Lower bounds from spin-reflection positivity for a C₁₁H₁₁ radical with one hexagon in the Pariser–Parr–Pople model

The molecule is C₁₁H₁₁, with the SMILES [CH2]c1ccc(C=CC=C)cc1. Its 11 carbons, numbered in that order, have one π orbital each, and the 11 bonds are 1–2–…–9, 10–11, 2–11 and 5–10. The Hamiltonian is H = −t Σ hᵢⱼ + U Σ nᵢ↑nᵢ↓ + Σ Vᵢⱼ(nᵢ − 1)(nⱼ − 1), where hᵢⱼ = Σσ (c†ᵢσ cⱼσ + h.c.) hops along a bond. Here t = 2.4 eV and U = 11.26 eV. The geometry is idealized as flat, with bonds of 1.4 Å, regular rings, radial bonds from the rings and 120° angles in the chains; 10–5–6–7, 5–6–7–8 and 6–7–8–9 are trans. The last sum has each pair of atoms once. At r Å apart, Vᵢⱼ is Ohno's form U/√(1 + (Ur/14.4)²) rounded to 0.01 eV, which at the shortest distances gives 7.59 eV at 1.40 Å, 5.25 eV at 2.425 Å and 4.68 eV at 2.80 Å.

E(M) is the lowest energy of this finite lattice model with 11 π electrons and Sᶻ = M, that is, with total spin at least M. We certify these energies and the spin gap.

Bounds are rounded outwards (lower ones down, upper ones up), unless marked ≈. Differences and percentages come from the printed numbers, and errors marked < are rounded up.

Atoms 1, 3, 5, 7, 9 and 11 form one sublattice, against five in the other, and we start from half the difference, M = 1/2. Exchange particles and holes for the down spins, with a sign on one sublattice. A state becomes a 462×462 matrix W, indexed by the occupations a of six up electrons and b of six down holes. H acts as L(W) = TW + WT + D∘W, where T is the spinless hopping, ∘ multiplies entries, and D(a, b) = ½Σᵢⱼ Vᵢⱼ(aᵢ − bᵢ)(aⱼ − bⱼ) with Vᵢᵢ = 11.26 eV. Moving one electron from atom 1 to 2 costs D = 11.26 − 7.59 = 3.67 eV. The matrix V has no eigenvalue below 1.74 eV, so the cross term −a·Vb is minus a Gram matrix.

Replacing a Hermitian W by |W| can't raise that term and changes no other, so some lowest state has W₀ ⪰ 0 (Lieb). If W ≻ 0 and L(W) ⪰ eW, then E(1/2) tr(W₀W) = tr(W₀L(W)) ≥ e tr(W₀W). This matrix form of Barta's bound needs only 462×462 factorizations for 213,444 amplitudes. The Hückel levels are ±5.294, ±4.157, ±3.210, ±2.400, ±1.409 and 0 eV. W = 1 has L(W) = 2T, so the lowest six give e ≈ 2×(−16.470) = −32.940 eV. The best determinant found gives −22.08960 eV and a converged Lanczos vector −23.53445 eV. Errors below are measured from the latter, as shares of the correlation energy between the two, 1.44485 eV.

The matrix exp(−βT) is a projected spin-density-wave state, and multiplying its entries by exp(−gD), a Jastrow factor, keeps it positive (β and g are in 1/eV). With tr W² = 1 and δ = 10⁻⁷ added to the diagonal, the largest e and the Rayleigh quotient bracket E(1/2) (a dash is below −100):

β | g = 0 | g = 0.02 | g = 0.05 | g = 0.07 | g = 0.1
0.3 | [−31.5, −21.1] | [−25.8, −20.8] | [−25.4, −20.2] | [−25.6, −19.7] | [−26.1, −18.7]
0.5 | [–, −22.3] | [−70, −22.59] | [−27.0, −22.66] | [−24.42, −22.5] | [−25.0, −22.0]
0.7 | [–, −22.2] | [–, −22.70] | [−40, −23.11] | [−26.5, −23.18] | [−25.0, −23.02]
1.5 | [–, −21.6] | [–, −22.2] | [−73, −22.97] | [−56, −23.22] | [−43, −23.33]
3 | [–, −21.3] | [–, −22.1] | [–, −22.83] | [–, −23.11] | [–, −23.26]
10 | [–, −21.3] | [–, −22.0] | [–, −22.81] | [–, −23.09] | [–, −23.25]

The best lower bound here, at β = 0.5 and g = 0.07, errs by 61%, and the best upper bound, at β = 1.5 and g = 0.1, by 14%. The latter state's own lower bound is worse than that of W = 1. Lanczos vectors grown from W = 1 needn't be positive, so δ is tuned for their lower bounds.

steps | least eigenvalue of W | δ | E(1/2) ≥ | error | E(1/2) ≤ | error
4 | −0.04 | 0.1 | −27.69 | 288% | −18.818 | 326%
8 | −0.01 | 0.1 | −24.93 | 97% | −23.024 | 35%
12 | −0.009 | 0.1 | −26.75 | 223% | −23.453 | 5.6%
16 | −0.002 | 0.03 | −26.73 | 221% | −23.522 | 0.86%
24 | −2×10⁻⁴ | 0.003 | −24.11 | 40% | −23.53410 | 0.024%
32 | −2×10⁻⁵ | 3×10⁻⁴ | −23.590 | 3.8% | −23.53445 | <0.0007%

After 100 Lanczos steps, W's eigenvalues begin 0.922, 0.219, 0.156, 0.134 and 0.111, and six of the 462 are below 10⁻⁷. With δ = 10⁻⁷ it proves −23.53448 ≤ E(1/2) ≤ −23.53445 eV, in 2.6 s. Other sectors go the same way.

M | size of W | free electrons | E(M) ≥ | E(M) ≤ | E(M) − E(M − 1)
1/2 | 462 | −32.940 | −23.5345 | −23.5344 | –
3/2 | 330 | −30.122 | −21.4343 | −21.4342 | [2.1001, 2.1003]
5/2 | 165 | −25.322 | −17.9033 | −17.9032 | [3.5309, 3.5311]
7/2 | 55 | −18.902 | −12.9549 | −12.9548 | [4.9483, 4.9485]
9/2 | 11 | −10.588 | −7.0281 | −7.0280 | [5.9267, 5.9269]
11/2 | 1 | 0.000 | 0.0000 | 0.0000 | [7.0280, 7.0281]

So the ground state is a doublet, and the lowest state of higher spin is 2.1001 to 2.1003 eV above it, against 2.818 eV for free electrons.